15 strictly correlated electrons in a Gaussian cloud with a dome-shaped core

In continuous three-dimensional space, 15 electrons have a density ρ that is the sum of a part ∝ (1 − r²/4) for r < 2, holding 0.5, and a part ∝ exp(−r²/4), holding 14.5. Pairs at distance d repel with w = 1/d. V is the least mean repulsion of any plan, a joint distribution of the 15 positions with density ρ.

Bounds on V are rounded outwards (lower ones down, upper ones up), and percentages come from the printed numbers unless stated otherwise.

A first bound uses only ∫r²ρ = 0.5·(12/7) + 14.5·6 = 615/7. As Σ_{i<j} d² = 15Σ|r_i|² − |Σr_i|², the mean d² of the 105 pairs is at most (1/7)·(615/7) ≈ 12.55, and since w is falling and convex in d², V is at least 105 times w at that d²: V ≥ 29.6.

Upper bounds. The mean number N(r) within r is 1, 2, … at r = 0.906, 1.17, 1.38, 1.56, 1.72, 1.89, 2.05, 2.22, 2.39, 2.58, 2.78, 3.02, 3.32, 3.77. Cut ρ into 1500 thin shells of equal weight, deal them into 100 equally likely configurations, optimize each one's angles and rotate it at random. Placing electrons at N(r) = t, 1 + t, 2 + t, … for 0 < t < 1 gives V ≤ 36.126, the zigzag t, 2 − t, 2 + t, 4 − t, 4 + t, … gives 36.083, and annealing the deal gives 36.069 (8 s).

Lower bounds. Suppose w ≥ g = u(r) + u(r′) + Σ_{l≤L} K_l(r, r′) P_l(cos θ) at all radii and mutual angles θ, where each kernel K_l is positive semidefinite. Summed over all pairs and self-pairs, its term is a sum of squared multipole moments, which average at least those of ρ (zero for l > 0). So V ≥ 14∫ρu + ½∬ρρK₀ − ½Σ∫ρK_l(r, r). A semidefinite program finds g in 20 radial splines, and interval arithmetic checks it everywhere, lowering it slightly where needed. Gaps to the best plan are relative to its repulsion:
L | unknowns | V ≥ | gap | time | g at r = r′ = 2.1
0 | 210 | 25.975 | 28% | 5 s | 0.238
1 | 420 | 33.830 | 6.2% | 11 s | 0.336 + 0.147 cos θ
2 | 630 | 35.372 | 1.9% | 10 s | 0.367 + 0.196 cos θ + 0.067 P₂
3 | 840 | 35.958 | 0.31% | 11 s | 0.387 + 0.233 cos θ + 0.110 P₂ + 0.039 P₃
4 | 1050 | 36.026 | 0.12% | 9 s | 0.395 + 0.247 cos θ + 0.130 P₂ + 0.054 P₃ + 0.013 P₄
6 | 1470 | no gain | 0.12% | 17 s | 0.395 + 0.246 cos θ + 0.129 P₂ + 0.053 P₃ + 0.013 P₄
Terms of g under 0.0005 in size are left out.

So 36.026 ≤ V ≤ 36.069. What follows is uncertified. In the best plan, multipole fluctuations account for 7% of the unrounded gap (l = 0), 4% (l = 1), 10% (l = 2), 8% (l = 3) and 9% (l = 4). The rest is any other l, w − g on the plan's pairs, and discretization.

The bound's derivative approximates the Kantorovich potential v = δV/δρ; a trap −v would balance the repulsion. The last three columns are averages over the best plan, for an electron at r and for the count within r:
r | N(r) | ρ | v − v(4.6) | r² × outward force | distance to nearest neighbour | count's variance
0.52 | 0.21 | 0.34 | 4.13 | 0.18 | 1.6 | 0.2
0.75 | 0.59 | 0.31 | 3.96 | 0.51 | 1.6 | 0.2
1.2 | 2.12 | 0.25 | 3.48 | 1.77 | 1.7 | 0.6
1.5 | 3.67 | 0.20 | 3.10 | 2.97 | 1.7 | 1.2
1.8 | 5.47 | 0.15 | 2.70 | 4.37 | 1.7 | 0.6
2 | 6.70 | 0.12 | 2.43 | 5.32 | 1.8 | 1.3
2.3 | 8.48 | 0.087 | 2.04 | 6.67 | 1.9 | 1.2
2.5 | 9.60 | 0.068 | 1.80 | 7.47 | 2.1 | 0.5
2.9 | 11.52 | 0.040 | 1.34 | 8.89 | 2.3 | 1.8
3.3 | 12.94 | 0.021 | 0.949 | 9.98 | 2.5 | 1.2
4.1 | 14.44 | 0.0049 | 0.312 | 11.46 | 3.1 | 0.2
4.6 | 14.79 | 0.0016 | 0 | 12.09 | 3.6 | 0.2

How closely the rounded series for g follow w at r = r′ = 2.1:
θ | w | L = 1 | L = 2 | L = 4 | L = 6
15° | 1.824 | 0.478 | 0.617 | 0.803 | 0.800
30° | 0.920 | 0.463 | 0.579 | 0.708 | 0.706
45° | 0.622 | 0.440 | 0.522 | 0.587 | 0.587
60° | 0.476 | 0.410 | 0.457 | 0.475 | 0.475
75° | 0.391 | 0.374 | 0.391 | 0.390 | 0.391
90° | 0.337 | 0.336 | 0.334 | 0.335 | 0.335
105° | 0.300 | 0.298 | 0.290 | 0.300 | 0.300
120° | 0.275 | 0.263 | 0.261 | 0.275 | 0.275
150° | 0.246 | 0.209 | 0.239 | 0.245 | 0.246
180° | 0.238 | 0.189 | 0.238 | 0.237 | 0.238

Each program's dual is a relaxed pair distribution. In any plan 15 + 2⟨Σ_{i<j} P_l(cos θ)⟩ is a mean square, but these distributions need to keep it nonnegative only for l ≤ L:
l | L = 1 | L = 2 | L = 4 | L = 6 | plan
1 | 0.3 | 0.03 | 0.1 | 0.1 | 0.1
2 | −86 | 1.6 | 0.3 | 0.3 | 0.9
3 | 35 | −79 | 4 | 4 | 4
4 | 85 | 91 | 2.9 | 2.8 | 1.3
5 | −9 | 4 | 5 | 8 | 4
6 | −37 | 62 | 60 | 60 | 54